Weighted clusters for the transverse-field Ising ferromagnet on a modulated hyperkagome lattice, J = (−0.5, −1, −0.5, −1), h = 1.5

Spins 1/2 with Pauli matrices X, Y, Z sit on an infinite hyperkagome lattice with a periodic pattern of couplings. Its 3D cell has six sites (A1 to A3, B1 to B3), and B3(0,1,0) is B3 shifted by (0,1,0) cells. Each cell's twelve bonds form four symmetry classes:
class 1, J₁ = −0.5: A1–B3(0,1,0), A2–B2, A3–B1 (making dimers)
class 2, J₂ = −1: A1–B2(0,0,−1), A2–B1(−1,0,0), A3–B3 (making dimers)
class 3, J₃ = −0.5: B1–B2(1,0,0), B1–B3, B2–B3(0,1,1) (making chains)
class 4, J₄ = −1: A1–A2, A1–A3, A2–A3 (making triangles)
H = Σ J ZᵢZⱼ − h Σ Xᵢ counts each bond once, with h = 1.5. Bound the ground-state energy per site, e.

Bounds are rounded outwards (lower ones down, upper ones up), and a tiny safety margin can shift even round values. Unless stated otherwise, gaps and percentages come from the printed numbers.

Let z₁, z₂, z₃, z₄ be the means of ⟨ZZ⟩ over each class and x(A), x(B) those of ⟨X⟩ over each letter's sites. Then e = −0.25 z₁ − 0.5 z₂ − 0.25 z₃ − 0.5 z₄ − 0.75 x(A) − 0.75 x(B). A site's X term anticommutes with its half of its bonds, of norm 1.75 at an A site and 1.25 at a B site. Their squares add, so e ≥ −(1/2)√(1.5² + 1.75²) − (1/2)√(1.5² + 1.25²) ≥ −2.1288.

Any state bounds e from above. These repeat a unit along the given cell vectors, perhaps with commuting or disjoint gates on top, so that interval arithmetic can evaluate them on the infinite lattice.
optimized unit | repeated by | e ≤
six unentangled spins | (1,0,0) (0,1,0) (0,0,1) | −1.8828
six spins with 12 commuting gates exp(−iθSᶻSᶻ), one a bond, in local axes | (1,0,0) (0,1,0) (0,0,1) | −1.8915
one 12-site cluster | (1,1,1) (1,0,0) (0,1,−1) | −1.8898
one 12-site cluster joined by three 4-site gates | (1,1,0) (1,0,1) (0,1,1) | −1.8922

For Anderson's cluster bound, spread one cell's total couplings, −1.5 for z₁, −3 for z₂, −1.5 for z₃, −3 for z₄, −4.5 for x(A) and −4.5 for x(B), over the matching terms in a cluster, to make an operator W. Averaged over its symmetry copies, ⟨W⟩ = 6e in the ground state, so e ≥ λ/6 for its lowest eigenvalue λ. The weights can be tuned, and other terms added with weights that cancel over equivalent places, since neither changes that average. These are four of 34 clusters tried with tuned weights, each the best trade-off of bound and simplicity in its size range, except III, picked as a weaker contrast:
I, A1 with its four neighbours and one further site: A1, A2, A3, B2(0,0,−1), B3(0,1,0), A3(0,1,0)
II, a class-1 bond with its five neighbours and one further site: A1, B3(0,1,0), B2(0,0,−1), A2, A3, B1(0,1,0), A3(0,1,0), A1(0,1,0)
III, a class-3 bond with its five neighbours and one further site: B1, B2(1,0,0), A2(1,0,0), A1(1,0,1), B3(1,1,1), A3, B3, A1
IV, a class-1 bond with its five neighbours and three further sites: A1, B3(0,1,0), B2(0,0,−1), A2, A3, B1(0,1,0), A3(0,1,0), A2(0,0,−1), B1(−1,0,−1), B3

The table has certified lower bounds on e, with the number of free weights in brackets. The gap is from a row's best bound to the best trial state's energy, relative to that energy's magnitude, 1.8922.
cluster | sites | bonds by class | equal weights | tuned weights | added pair terms | added three-site terms | gap | seconds
I | 6 | 1+2+1+3 | −1.9563 | −1.9160 (7) | −1.9147 (13) | −1.9147 (17) | 1.2% | 0.1
II | 8 | 2+2+2+4 | −1.9629 | −1.9047 (12) | −1.9012 (30) | −1.9010 (62) | 0.47% | 2
III | 8 | 3+3+3+1 | −1.9889 | −1.9189 (12) | −1.9129 (36) | −1.9123 (106) | 1.1% | 3
IV | 10 | 3+4+3+3 | −1.9598 | −1.8993 (17) | −1.8974 (53) | not run | 0.27% | 2
On IV, tuned weights close 89% of the gap from −1.9598 and added pair terms 2.8%.

Number the sites of II from 1 to 8. Each row's terms share its weight evenly.
for | terms | equal weight | mean in a ground state of that W | tuned weight
z₁ | 1–2 | −0.75 | 0.765 | −1.6
z₁ | 6–7 | −0.75 | 0.588 | 0.1
z₂ | 1–3 | −1.5 | 0.741 | −1.6
z₂ | 2–7 | −1.5 | 0.776 | −1.4
z₃ | 2–3 | −0.75 | 0.665 | −0.8
z₃ | 2–6 | −0.75 | 0.572 | −0.7
z₄ | 1–4 | −0.75 | 0.720 | −1.4
z₄ | 1–5 | −0.75 | 0.720 | −1.4
z₄ | 4–5 | −0.75 | 0.658 | −0.1
z₄ | 7–8 | −0.75 | 0.530 | −0.1
x(A) | 1 | −0.9 | 0.400 | −2.7
x(A) | 4 | −0.9 | 0.639 | −0.7
x(A) | 5 | −0.9 | 0.639 | −0.6
x(A) | 7 | −0.9 | 0.498 | −0.5
x(A) | 8 | −0.9 | 0.833 | 0
x(B) | 2 | −1.5 | 0.510 | −2.8
x(B) | 3 | −1.5 | 0.634 | −1.4
x(B) | 6 | −1.5 | 0.776 | −0.3
Equal weights let x(A) be 0.400 on site 1 but 0.833 on the equivalent site 8. Tuning gives these two terms the weights −2.7 and 0, and both means become 0.527 in a mixture of the tuned W's lowest states. With these rounded weights, interval Cholesky factorization proves W ≥ −11.4298, so e ≥ −1.9050. The table's −1.9047 comes from a separate certificate, with the weights tuned to seven decimals.

That optimum still tells apart operators that the lattice makes equivalent. Added terms equalize the sets (a), (b) and (c) in turn, each the best of up to four tried, using five of the 18 further free weights.
set | added terms | mean just before its turn | weight
(a) | Y₁Y₂ | −0.081 | −0.172
(a) | Y₆Y₇ | −0.042 | 0.172
(b) | Y₁Y₄ | −0.104 | −0.145
(b) | Y₁Y₅ | −0.104 | −0.163
(b) | Y₄Y₅ | −0.086 | 0.415
(b) | Y₇Y₈ | −0.131 | −0.107
(c) | Y₂Y₄ | −0.025 | 0.045
(c) | Y₆Y₈ | −0.124 | −0.045
The 18 earlier weights are now −2.055, 0.555, −1.646, −1.354, −0.738, −0.762, −1.891, −1.966, 1.201, −0.344, −3.406, −0.274, −0.309, −0.422, −0.089, −3.053, −1.416, −0.031. With this rounding, W ≥ −11.4144, so e ≥ −1.9024, a gain of 0.0026. With unrounded weights, the three steps bring 37%, 42% and 21% of the gain. The table's −1.9012 comes from a separate certificate, with all 30 free weights tuned to seven decimals.

The best lower bound is the table's entry for IV with added pair terms, whose certificate isn't printed. So −1.8974 ≤ e ≤ −1.8922, which is 0.0094 to 0.0146 below the unentangled state's −1.8828. Quantum Monte Carlo on 1296 sites at temperature 1/10 gives an uncertified −1.8940 ± 0.0006.
uncertified mean | optimum of cluster IV | best trial state | difference × coefficient in e
z₁ | 0.6878 | 0.7097 | −0.0055
z₂ | 0.7027 | 0.7231 | −0.0102
z₃ | 0.6352 | 0.6544 | −0.0048
z₄ | 0.7590 | 0.7787 | −0.0099
x(A) | 0.5007 | 0.4747 | 0.0195
x(B) | 0.6136 | 0.5924 | 0.0159
The last column adds up to 0.0050, which differs from cluster IV's gap of 0.0052 owing to rounding.

Retuning cluster IV, without added terms, at other values of h gives these bounds, beside some of its uncertified means:
h | e ≥ | x(A) | x(B)
0 | −1.5001 | 0.00 | 0.00
0.5 | −1.5430 | 0.14 | 0.20
1 | −1.6733 | 0.30 | 0.40
2 | −2.2400 | 0.75 | 0.83
2.5 | −2.6667 | 0.88 | 0.92
3.5 | −3.6055 | 0.95 | 0.97
Used as a trial state at another h, the original ground state has energy e + (−0.5 x(A) − 0.5 x(B))(h − 1.5), which can't be below that row's bound. Since e ≤ −1.8922, h = 2 gives 0.5 x(A) + 0.5 x(B) ≤ (−2.2400 + 1.8922)/(−0.5) ≤ 0.696 and h = 1 gives 0.5 x(A) + 0.5 x(B) ≥ (−1.6733 + 1.8922)/0.5 ≥ 0.437.